Freezing one spin at a time: a lower bound for a C₁₂H₁₂ dianion with one hexagon in the Hubbard model

The neutral parent is C₁₂H₁₂, with the SMILES [CH2]C([CH2])=Cc1ccc(C=C)cc1. Its 12 carbons, numbered in that order, have one π orbital each, and the 12 bonds are 1–2–3, 4–5–…–10, 11–12, 2–4, 5–12 and 8–11. The Hamiltonian is H = −t Σ hᵢⱼ + U Σ nᵢ↑nᵢ↓, where hᵢⱼ = Σσ (c†ᵢσ cⱼσ + h.c.) hops along a bond. Here t = 1 and U = 1, so energies are in units of t.

We bound E₀, the lowest energy of this finite lattice model with 14 π electrons, from below using only 12×12 matrices.

Bounds are rounded outwards (lower ones down, upper ones up), unless marked “about”. Gaps and percentages come from the printed numbers.

The Hückel levels are ±2.236, ±1.848, ±1.414, ±1, ±0.765 and 0 (twice), so 14 free electrons close a shell below a gap of 0.765. Minimizing the one-body part and the interaction separately gives about −12.53. From above, the best determinant found gives −10.3187 and a Lanczos vector of spin 0 over 627,264 determinants gives E₀ ≤ −10.5076, a correlation energy of 0.1889.

Every multiplet has a state with seven electrons of each spin. Write H = H↑ + H↓, where H↑ has the up spins' one-body terms and half of the interaction. The down electrons don't move in H↑ (a Falicov–Kimball model), so its minimum is found by freezing them on seven atoms, raising those by 0.5, and filling the lowest seven levels. H↓ has the same minimum. There are 792 patterns, in 356 symmetry classes, and all were bounded in interval arithmetic in 0.03 s. These are the lowest eight and the highest two. A bond is cut if just one of its ends holds a frozen electron.

frozen on | equivalent patterns | bonds cut | moving electrons there | energy ≥
{2, 5, 6, 7, 8, 9, 11} | 2 | 7 | 3.25 | −5.5529
{2, 5, 6, 7, 9, 11, 12} | 1 | 8 | 3.27 | −5.5480
{2, 5, 7, 8, 9, 10, 11} | 1 | 8 | 3.28 | −5.5469
{2, 5, 6, 7, 9, 10, 11} | 2 | 9 | 3.31 | −5.5399
{2, 5, 6, 7, 8, 10, 11} | 2 | 8 | 3.31 | −5.5270
{2, 5, 6, 7, 8, 9, 12} | 2 | 7 | 3.31 | −5.5258
{2, 5, 6, 8, 9, 10, 11} | 2 | 8 | 3.35 | −5.5182
{2, 5, 6, 7, 10, 11, 12} | 1 | 7 | 3.35 | −5.5149
{1, 2, 3, 4, 6, 7, 8} | 2 | 4 | 4.16 | −5.1191
{1, 2, 3, 4, 8, 9, 10} | 1 | 3 | 4.22 | −5.1070

With {2, 5, 6, 7, 8, 9, 11} frozen, the filled levels are −1.886, −1.526, −1.108, −0.629, −0.516, 0 and 0.112, and the next is 1.074. Before rounding, the filled levels add up to the table's first energy, so E₀ ≥ 2×(−5.5529) = −11.1058. That closes 70% of the distance from −12.53 to the upper bound and leaves 317% of the correlation energy.

Nothing yet makes the frozen and the moving electrons share one density, as the two spins do at Sᶻ = 0 in any multiplet. Adding Σ wᵢ(nᵢ↑ − nᵢ↓) to H↑ and subtracting it from H↓ leaves H unchanged, and keeps the halves mirror images. A moving electron now pays wᵢ and a frozen one −wᵢ. The table gives mean densities per spin and atom for the pattern above, each rounded on its own, and tuned values of w, with w₁ = 0.

equivalent atoms | frozen | moving | trial state | w
1, 3 | 0 | 0.84 | 0.77 | 0
2 | 1 | 0.43 | 0.54 | −0.13
4 | 0 | 0.76 | 0.66 | −0.06
5 | 1 | 0.44 | 0.52 | −0.14
6, 12 | 1/2 | 0.59 | 0.55 | −0.11
7, 11 | 1 | 0.45 | 0.51 | −0.13
8 | 1 | 0.54 | 0.56 | −0.11
9 | 1 | 0.41 | 0.51 | −0.13
10 | 0 | 0.67 | 0.55 | −0.11

lowest patterns now | bonds cut | filled levels' sum ≥ | Σw over the pattern | energy ≥
{1, 2, 5, 6, 8, 10, 12} | 9 | −5.9977 | −0.71 | −5.2877
{1, 2, 6, 8, 9, 10, 12} | 8 | −5.9848 | −0.7 | −5.2848
{1, 2, 6, 7, 8, 10, 12} | 8 | −5.9848 | −0.7 | −5.2848
{1, 2, 5, 7, 8, 9, 11} | 8 | −6.0526 | −0.77 | −5.2826
{1, 2, 3, 6, 8, 10, 12} | 9 | −5.8516 | −0.57 | −5.2816
{1, 2, 4, 6, 8, 9, 12} | 9 | −5.9306 | −0.65 | −5.2806

So E₀ ≥ 2×(−5.2877) = −10.5754, and the gap shrinks by 89%, to 36% of the correlation energy. For other U and electron numbers N the same steps give:

U | N | a lowest pattern at w = 0 | bonds cut | E₀ ≥ | with tuned w | E₀ ≤ (determinant)
−4 | 14 | {1, 3, 4, 6, 8, 10, 12} | 12 | −35.913 | −35.387 | −33.560
0.5 | 14 | {2, 5, 6, 7, 8, 9, 11} | 7 | −12.773 | −12.487 | −12.417
2 | 14 | {2, 5, 6, 7, 8, 9, 11} | 7 | −7.998 | −7.073 | −6.143
4 | 14 | {2, 5, 6, 7, 8, 9, 11} | 7 | −2.463 | −1.397 | 0.837
8 | 14 | {2, 5, 6, 7, 8, 9, 11} | 7 | 7.145 | 8.105 | 10.996
16 | 14 | {2, 5, 6, 7, 8, 9, 11} | 7 | 24.360 | 24.925 | 27.802
1 | 12 | {1, 3, 5, 7, 9, 11} | 11 | −12.178 | −12.178 | −11.787
1 | 16 | {2, 4, 5, 6, 7, 8, 11, 12} | 3 | −8.371 | −7.822 | −7.515